Certified correlations of the spin-(1, 3/2) Heisenberg chain with biquadratic exchange

Each cell n ∈ ℤ has spins aₙ and bₙ of lengths 1 and 3/2 (ħ = 1), and

H = Σₙ [aₙ·bₙ + bₙ·aₙ₊₁ + 0.2 [(aₙ·bₙ)² + (bₙ·aₙ₊₁)²]].

Bound the mean of O = aₙ·aₙ₊₁, averaged over n, in every ground state, and then other correlations.

Bounds are rounded outwards (lower ones down, upper ones up). Widths come from the printed bounds.

The spectrum of O runs from −2 to 1. A matrix-product state of bond dimension χ = 48 has energy at most U = −2.1162 per cell. A ground state of H is a trial state for H + tΣₙO, so if that operator's energy is at least L(t), then t⟨O⟩ ≥ L(t) − U.

For t = 0.25, that operator is the sum of the translates of

K = 0.135 a₁·b₁ + 0.865 a₂·b₂ + b₁·a₂ − 0.005 (a₁·b₁)² + 0.205 (a₂·b₂)² + 0.2 (b₁·a₂)² + 0.25 a₁·a₂.

The lowest sectors of K begin at −1.9811 for total spin 1, −1.9814 for 2 and −1.913 for 3. So ⟨O⟩ ≥ (−1.982 + 2.1162)/0.25 ≥ 0.536.

For t = −0.5, take

K = 0.525 a₂·b₂ + 0.475 a₃·b₃ + 0.475 b₁·a₂ + 0.525 b₂·a₃ + 0.117 (a₂·b₂)² + 0.083 (a₃·b₃)² + 0.083 (b₁·a₂)² + 0.117 (b₂·a₃)² − 0.5 a₂·a₃.

The lowest sectors of K begin at −2.218 for total spin ½, −2.391 for 3/2 and −2.5653 for 5/2. So ⟨O⟩ ≤ (−2.566 + 2.1162)/(−0.5) ≤ 0.900.

Averaged over translations, any state's density matrix on the consecutive sites a₁, b₁, a₂, b₂, a₃, b₃ (written a₁…b₃) has equal marginals on its first and last four spins. Minimizing the energy over all such matrices, at round values of t picked with hindsight from the optimization below, gives:

t | L(t) | ⟨O⟩
−0.5 | −2.558 | ≤ 0.884
−0.2 | −2.2909 | ≤ 0.874
−0.1 | −2.2069 | ≤ 0.907
0.1 | −2.0512 | ≥ 0.650
0.2 | −1.9847 | ≥ 0.657
0.5 | −1.864 | ≥ 0.504

With t optimized for each side, and shown rounded, the interval closes as follows. Each row rests on separate certificates, which are not printed. At infinite t, H drops out, which leaves a bound on O alone, such as an end of its spectrum. Widths are fractions of the operator's spectral range.

best cluster tried of each length, by L(0) | L(0) | best t (lower, upper) | ⟨O⟩ | width | time
a₁…b₂ | −2.164 | 0.2156, −∞ | 0.545 to 1 | 15% | 0.09 s
b₁…b₃ | −2.142 | 0.247, −0.458 | 0.578 to 0.897 | 11% | 0.2 s
a₁…b₃ | −2.127 | 0.15, −0.262 | 0.667 to 0.871 | 6.8% | 0.7 s

Without any U, a₁…b₃ allows −1.501 to 1; with U = −1.49999 (χ = 1), −0.432 to 1; with U = −2.103 (χ = 2), 0.591 to 0.908; with U = −2.1133 (χ = 4), 0.649 to 0.882.

The same method bounds other means. The last two columns, from the density matrix that gives L(0) and from the trial state, are uncertified.

operator | spectral range | proved on a₁…b₃ | width | at L(0) | trial state
aₙ·bₙ | 4 | −2.005 to −1.810 | 4.9% | −1.911 | −1.891
(aₙ·bₙ)² | 5.25 | 3.916 to 4.548 | 12% | 4.238 | 4.166
aₙ·aₙ₊₁ | 3 | 0.667 to 0.871 | 6.8% | 0.781 | 0.714
bₙ·bₙ₊₁ | 6 | 1.685 to 2.041 | 5.9% | 1.886 | 1.776
aₙ·bₙ₊₁ | 4 | −1.311 to −0.792 | 13% | −1.095 | −0.887
aₙ·aₙ₊₂ | 3 | 0.260 to 0.871 | 20% | 0.781 | 0.442
bₙ·bₙ₊₂ | 6 | 1.191 to 2.041 | 14% | 1.886 | 1.348

These averages over n have consequences. The spins aₙ and bₙ are entangled for at least some n, as −1.81 < −1.5, the limit for separable states.